Rydberg blockade on a 20-site patch of the honeycomb lattice, at detuning Δ = 1

20 atoms sit on a triangular grid of spacing 1 (dots are empty):
   .   1   .   .
 .   .   2   3
   4   5   .   6
 7   .   8   9
  10  11   .   .
12   .  13  14
  15  16   .  17
 .   .  18  19
   .  20   .   .
A radius of 1.3 blockades 23 pairs: 1–2, 2–3, 2–5, 3–6, 4–5, 4–7, 5–8, 6–9, 7–10, 8–9, 8–11, 10–11, 10–12, 11–13, 12–15, 13–14, 13–16, 14–17, 15–16, 16–18, 17–19, 18–19, 18–20. No such pair may be doubly excited. In units of half the Rabi frequency, H = −Σ σˣᵢ − Δk on the allowed configurations, where k counts excited atoms and Δ = 1. Bound the lowest energy E₀.

Bounds, including those on Hψ/ψ, ⟨k⟩ and the cliques' levels, are rounded outwards (lower ones down, upper ones up). Widths come from the printed bounds.

Keeping the blockade only inside the cliques {1,2}, {3,6}, {4,5}, {7}, {8,9}, {10,11}, {12}, {13,14}, {15,16}, {17,19}, {18,20} enlarges the space, which can only lower the energy. Each clique is then a superatom whose drive grows as √size, with lowest level −(1 + √(1 + 4×2))/2 = −2 and −(1 + √(1 + 4×1))/2 > −1.619, so E₀ ≥ −9×2 − 2×1.619 = −21.238.

Off-diagonal elements are ≤ 0, so E₀ ≥ min Hψ/ψ for any ψ > 0 (Barta). The N(k) configurations with k excitations leave at most F(k) atoms free to be excited. Take ψ = 1.06ᵏ. Then Hψ/ψ (last column) is lowest for an excited set that leaves the most free:
k | N | such a set | its free atoms | F | −k/1.06 − k − 1.06F ≥
0 | 1 | {} | {1…20} | 20 | −21.2
1 | 20 | {1} | {3…20} | 18 | −21.03
2 | 167 | {1,3} | {4,5,7…20} | 16 | −20.85
3 | 760 | {1,3,9} | {4,5,7,10…20} | 14 | −20.68
4 | 2065 | {1,3,5,9} | {7,10…20} | 12 | −20.5
5 | 3453 | {1,3,5,7,9} | {11…20} | 10 | −20.32
6 | 3540 | {1,3,5,7,9,11} | {12,14…20} | 8 | −20.15
7 | 2161 | {1,3,5,7,9,11,12} | {14,16…20} | 6 | −19.97
8 | 749 | {1,3,5,7,9,11,12,14} | {16,18,19,20} | 4 | −19.79
9 | 142 | {1,3,5,7,9,11,12,16,20} | {14,17,19} | 3 | −20.68
10 | 15 | {1,3,5,7,9,11,12,14,16,19} | {20} | 1 | −20.5
11 | 1 | {1,3,5,7,9,11,12,14,16,19,20} | {} | 0 | −21.38
So this ψ gives E₀ ≥ −21.38. From above, ψ = 1.1ᵏ weights the rows by N×1.21ᵏ ≈ 1, 24.2, 245, 1346, 4427, 8956, 11,110, 8206, 3442, 790, 101, 8.14. The unrounded weights give ⟨k⟩ ≥ 5.8693, so E₀ ≤ −(1 + 2/1.1)⟨k⟩ ≤ −16.54.

Now let ψ be any function of k. Barta gives E₀ ≥ −20.15 if every ratio r(k) = ψ(k+1)/ψ(k) has F(k)r(k) ≤ 20.15 − k − k/r(k−1). Rounding each down:
  r(0) = 20.15/20 → 1.007
  r(1) = (20.15 − 1 − 1/1.007)/18 → 1.008
  r(2) = (20.15 − 2 − 2/1.008)/16 → 1.01
  r(3) = (20.15 − 3 − 3/1.01)/14 → 1.012
  r(4) = (20.15 − 4 − 4/1.012)/12 → 1.016
  r(5) = (20.15 − 5 − 5/1.016)/10 → 1.022
  r(6) = (20.15 − 6 − 6/1.022)/8 → 1.034
  r(7) = (20.15 − 7 − 7/1.034)/6 → 1.063
  r(8) = (20.15 − 8 − 8/1.063)/4 → 1.156
  r(9) = (20.15 − 9 − 9/1.156)/3 → 1.121
  r(10) = (20.15 − 10 − 10/1.121)/1 → 1.229
and finally 20.15 − 11 − 11/1.229 ≈ 0.20 ≥ 0. This is a tridiagonal eigenproblem with squared off-diagonals (k+1)F(k) = 20, 36, 48, 56, 60, 60, 56, 48, 36, 30, 11. Rayleigh's upper bound replaces F(k) by its mean (k+1)N(k+1)/N(k), giving 20, 2²×167/20 ≈ 33.4, 3²×760/167 ≈ 41.0, 4²×2065/760 ≈ 43.5, 5²×3453/2065 ≈ 41.8, 6²×3540/3453 ≈ 36.9, 7²×2161/3540 ≈ 29.9, 8²×749/2161 ≈ 22.2, 9²×142/749 ≈ 15.4, 10²×15/142 ≈ 10.6, 11²×1/15 ≈ 8.07.

Or each excited atom brings its own factor:
atoms | neighbours | factor | true occupation ≈
1, 20 | 1: {2} | 1.19 | 0.71
3, 19 | 3: {2,6} | 1.19 | 0.67
4, 15 | 4: {5,7} | 0.8 | 0.02
6, 17 | 6: {3,9} | 0.8 | 0.02
7, 12 | 7: {4,10} | 1.19 | 0.67
9, 14 | 9: {6,8} | 1.19 | 0.67
2, 18 | 2: {1,3,5} | 0.8 | 0.003
5, 16 | 5: {2,4,8} | 1.19 | 0.66
8, 13 | 8: {5,9,11} | 0.8 | 0.004
10 | 10: {7,11,12} | 0.8 | 0.004
11 | 11: {8,10,13} | 1.19 | 0.70
Of the 13,074 configurations, none is worse than the first of these three:
  none excited, all free: −11×1.19 − 9×0.8 ≥ −20.290
  {2,4,6,8,10,13,15,17,18} excited, none free: −9 − 9/0.8 ≥ −20.250
  {1,3,5,7,9,11,12,14,16,19,20} excited, none free: −11 − 11/1.19 ≥ −20.244
So E₀ ≥ −20.290, against −21.38 with one factor.

Barta's and Rayleigh's bounds, each optimized separately, with parameters counted after symmetry and widths relative to the 6.9995 that driving provably gains below −11:
  ψ(k), from the two tridiagonal eigenvalues (11 parameters): [−20.1452, −16.6333], 50%
  a factor per excited atom (11 parameters): [−20.2602, −17.9863], 32%
  × a function of k (21 parameters, 0.1 s): [−19.4499, −17.9883], 21%
  × a factor per free atom (31 parameters, 0.9 s): [−18.1840, −17.9988], 2.6%
  × pair factors at distance 2 in the blockade graph (44 parameters, 2 s): [−18.1162, −17.9989], 1.7%
  eigenvector (all 13,074 configurations): [−17.9996, −17.9995]

Elsewhere ψ(k) gives [−4.50, −4.26] at Δ = −4, [−14.16, −11.78] at Δ = 0, [−28.05, −25.00] at Δ = 2 and [−220.56, −220.40] at Δ = 20. For large Δ the ends approach −11Δ − 11/Δ and −11Δ − 8.07/Δ.